Dicke model of 2 + 4 + 4 qubits with a diamagnetic term and a direct dipole coupling

Qubits with Pauli matrices X, Y, Z form groups of N = 2, 4 and 4, and Σₛ sums over group s. They couple to an untruncated mode through q = a + a† and yₛ = ΣₛXᵢ/√Nₛ. In units of a's quantum,
H = a†a + 0.25Σ₁Zᵢ + 0.75Σ₂Zᵢ + Σ₃Zᵢ + 0.1q² + 0.5qy₁ + 0.25qy₂ + 0.3qy₃ + 0.5y₁².
Enclose the ground energy E over all spin sectors, and ⟨q²⟩.

Bounds are rounded outwards (lower ones down, upper ones up), and product states' energies are rounded up. Gaps come from the printed numbers.

With |A|² = A†A, a†a = |a − a†|²/4 + q²/4 − 1/2, so the commuting coordinates x = (q, y₁, y₂, y₃) have the potential xᵀKx/4, with K = [1.4, 1, 0.5, 0.6; 1, 2, 0, 0; 0.5, 0, 0, 0; 0.6, 0, 0, 0]. The qubits' splittings are Δ = 0.5, 1.5, 2. If each group were an oscillator (Holstein–Primakoff), the squared frequencies would be the eigenvalues of diag(1, 0.5, 1.5, 2)(K + diag(0, 0.5, 1.5, 2)), so z⁴ − 8.9z³ + 25.7175z² − 27.17375z + 7.35 = 0 and z ≈ 0.405, 1.66, 2.55, 4.28. The unrounded roots estimate E as (Σ√z − 5)/2 − 7.5 ≈ −7.204. A product state with ⟨X⟩ = 0, 0, 0, and each mode in its best Gaussian state, gives E ≤ −6.908. Ritz's method on 975 permutation-symmetric states about it gives E ≤ −7.204, a gain of C ≈ 0.296.

From below, subtract |A|²/4 for one operator A on each mode and each qubit, as if the ground state were a Gaussian in x.
For a: A = (a − a†) + 1.08q + 0.6y₁ + 0.2y₂ + 0.2y₃. Its commutator leaves (1.08 − 1)/2 = 0.04.
For a qubit of group 1: A = −icY + 0.31(X − y₁/√2) + (0.29q + 1.3y₁ − 0.02y₂ − 0.02y₃)/√2. Its own X has the weight 0.31 + (1.3 − 0.31)/2 = 0.805, so c = 0.5/0.805 ≈ 0.62112 makes the commutator supply 0.25Z. In the sum over the group, Σ(X − y/√N)² = N − y² and its cross terms cancel, so the group costs 2(c² + 0.31²)/4 ≤ 0.241.
For a qubit of group 2: A = −icY + 1.24(X − y₂/√4) + (0.24q − 0.07y₁ + 1.21y₂ − 0.01y₃)/√4. Its own X has the weight 1.24 + (1.21 − 1.24)/4 = 1.2325, so c = 1.5/1.2325 ≈ 1.2170, and the cost is 4(c² + 1.24²)/4 ≤ 3.019.
For a qubit of group 3: A = −icY + 1.43(X − y₃/√4) + (0.28q − 0.06y₁ − 0.01y₂ + 1.4y₃)/√4. Its own X has the weight 1.43 + (1.4 − 1.43)/4 = 1.4225, so c = 2/1.4225 ≈ 1.4060, and the cost is 4(c² + 1.43²)/4 ≤ 4.022.
Let W's rows be the linear forms in x that end each A. What is left of K is
K + diag(0, 0.31², 1.24², 1.43²) − WᵀW = [0.0135, 0.0086, 0.0022, 0.0002; 0.0086, 0.0376, −0.0099, −0.0107; 0.0022, −0.0099, 0.033, −0.0143; 0.0002, −0.0107, −0.0143, 0.0444].
That is positive semidefinite, with the nonzero pivots 0.014, 0.032, 0.029, 0.029, so E ≥ 0.04 − 0.241 − 3.019 − 4.022 = −7.242.

With more digits, and with parts of W left out:
restriction | lower bound | gap/C | time
no x in the mode's A (adiabatic) | −7.708 | 1.7 | 20 ms
W diagonal | −8.240 | 3.5 | 20 ms
no q in the qubits' A | −7.316 | 0.38 | 20 ms
no y in the mode's A | −7.329 | 0.42 | 20 ms
no restriction | −7.216 | 0.041 | 20 ms
The oscillator estimate lies inside the enclosure.

Re-optimized squares give H + 0.05q² ≥ −7.162 and H − 0.05q² ≥ −7.279. Subtracting E ≤ −7.204 and dividing shows 0.84 ≤ ⟨q²⟩ ≤ 1.5 in the ground state, where a's vacuum has 1.

With one thing changed, and C taken afresh in each row:
change | product state's ⟨X⟩ | its energy | oscillator estimate | E | gap/C
mode–qubit couplings × 0.25 | 0, 0, 0 | −6.90839 | −7.10472 | [−7.12045, −7.11989] | 0.0026
× 0.5 | 0, 0, 0 | −6.9083 | −7.1215 | [−7.1361, −7.1337] | 0.011
× 0.75 | 0, 0, 0 | −6.9083 | −7.1523 | [−7.1652, −7.1594] | 0.023
× 1.5 | 0.969, 0.567, 0.526 | −7.586 | unstable | [−7.802, −7.699] | 0.91
× 2 | 0.996, 0.837, 0.81 | −10.339 | unstable | [−10.486, −10.383] | 2.3
each N × 4 | 0, 0, 0 | −29.4083 | −29.7040 | [−29.7059, −29.7020] | 0.013
each N × 20 | 0, 0, 0 | −149.4083 | −149.7040 | [−149.7044, −149.7027] | 0.0058